5 particles with the Riesz repulsion 1/r⁶ in a periodic 3D cell

5 identical classical particles lie in a periodic cell of volume 5, which is the primitive cell of a bcc lattice. They and their images interact by v(r) = 1/r⁶. Enclose e₀, the least value of the energy per particle e.

Bounds, including those on the frustration, are rounded outwards (lower ones down, upper ones up). Gaps come from the printed bounds.

The edges are 1.866, 1.866, 1.866, and the wave exp(2πik·x) with indices (n₁ n₂ n₃) has k² = q/2.321, where q = n₁² + n₂² + n₃² + n₁n₂ + n₁n₃ + n₂n₃. Take Ewald's split v = s + w with s = ∫ exp(−τr²) τ² dτ/Γ(3) over τ > π, and let a hat denote the Fourier transform. Then e = b + ½ Σ s(r) + ½ Σ m ŵ(k). The first sum is over a particle's partners and images, averaged over particles, and the second over k ≠ 0, with m = |Σ exp(2πik·x)|²/25. The constant is b = [ŵ(0) − w(0)]/2 = 2.584. Both sums are nonnegative, so e₀ ≥ 2.58.

A Bravais lattice fits if its reciprocal basis has integer indices with determinant ±5. The best found are:
basis | q | first three r (partners) | ½ Σ s | ½ Σ m ŵ | e, at most
(1 −1 −1) (1 0 1) (1 1 −2) | 2, 3, 3 | 0.963 (4), 1.275 (8), 1.363 (4) | 1.24 | 0.39 | 4.22
(1 0 0) (1 −2 1) (1 −1 −2) | 1, 3, 5 | 0.715 (2), 0.939 (2), 1.055 (2) | 6.836 | 1.309 | 10.73
(1 0 0) (1 −1 −1) (0 3 −2) | 1, 2, 7 | 0.609 (2), 1.119 (4), 1.219 (2) | 17.63 | 1.52 | 21.8
(1 0 0) (0 1 −1) (3 −2 −3) | 1, 1, 13 | 0.431 (2), 0.862 (2), 1.293 (2) | 154 | 3 | 160
The best of 304 numerical descents is lower by 0.00055 (before rounding). Its fractional coordinates are about (0 0 0), (0.2 0.81 0.42), (0.4 0.63 0.84), (0.6 0.38 0.19), (0.8 0.24 0.64). A particle's nearest partners average 4 at 0.96–0.97, 0.4 at 1.18, 0.8 at 1.20, 1.2 at 1.22–1.23, 1.6 at 1.24–1.25 and 1.6 at 1.29–1.30, and its verified energy gives e₀ ≤ 4.22.

Following Delsarte and Yudin, move a function g(x) = Σ g_k cos(2πk·x)/5 from the first sum to the second. Both stay nonnegative if g lies below s summed over images and g_k ≥ −ŵ(k), and the bound rises by [g₀ − g(0)]/2. Linear programs find g, and Taylor bounds on boxes prove the inequality. Gaps are relative to the 1.64 between b and the upper bound. Unused waves have g_k = 0, so their ½ Σ m ŵ is dropped, which is listed for the best trial on the same scale. The relaxed (dual) optimum can give an unused wave an impossible m ≤ −0.002, and the first with k² < 5.5 is named.
q up to | waves | lower bound | gap | dropped | violated | seconds
1 | 12 | 3.47 | 46% | 23% | m(2 2 −2) = −0.056 | 0.2
2 | 18 | 3.61 | 37% | 11% | m(2 2 −2) = −0.032 | 0.1
5 | 78 | 3.81 | 25% | under 0.1% | m(2 2 −2) = −0.034 | 0.2
8 | 140 | 3.81 | 25% | under 0.1% | – | 0.2
11 | 224 | 3.81 | 25% | under 0.1% | – | 0.1
So 3.81 ≤ e₀ ≤ 4.22.

Some waves of the best certificate, with m averaged over those related by symmetry (uncertified; 0 means zero within the solvers' tolerance):
indices | number | q | k | ŵ | ŵ + g_k | m, relaxed | m, trial
(1 0 0) | 12 | 1 | 0.656 | 1.21 | 2.08 | 0 | 0.0027
(1 1 −1) | 6 | 2 | 0.928 | 0.215 | 0 | 0.21 | 0.31
(2 0 −1) | 24 | 3 | 1.137 | 0.0428 | 0 | 0.38 | 0.34
(2 0 0) | 12 | 4 | 1.313 | 0.00903 | 0 | 0.050 | 0.011
(2 1 −1) | 24 | 5 | 1.468 | 0.00197 | 0 | 0.21 | 0.18
(3 −1 −1) | 8 | 6 | 1.608 | 0.000442 | 0 | 0.29 | 0.016
(3 0 −1) | 48 | 7 | 1.737 | 0.000101 | 0 | 0.030 | 0.31
(2 2 −2) | 6 | 8 | 1.857 | 2.33×10⁻⁵ | 0.019 | 0 | 0.25
(3 0 0) | 12 | 9 | 1.969 | 5.46×10⁻⁶ | 0 | 0.77 | 0.024
Over all waves, and from unrounded values, the trial's ½ Σ (ŵ + g_k) m is 12% of the gap, with 9% from (1 0 0), and its pairs' s − g is the rest.

The infinite fcc crystal has e = 3.613. This cell provably frustrates it, by between 0.19 and 0.61 per particle.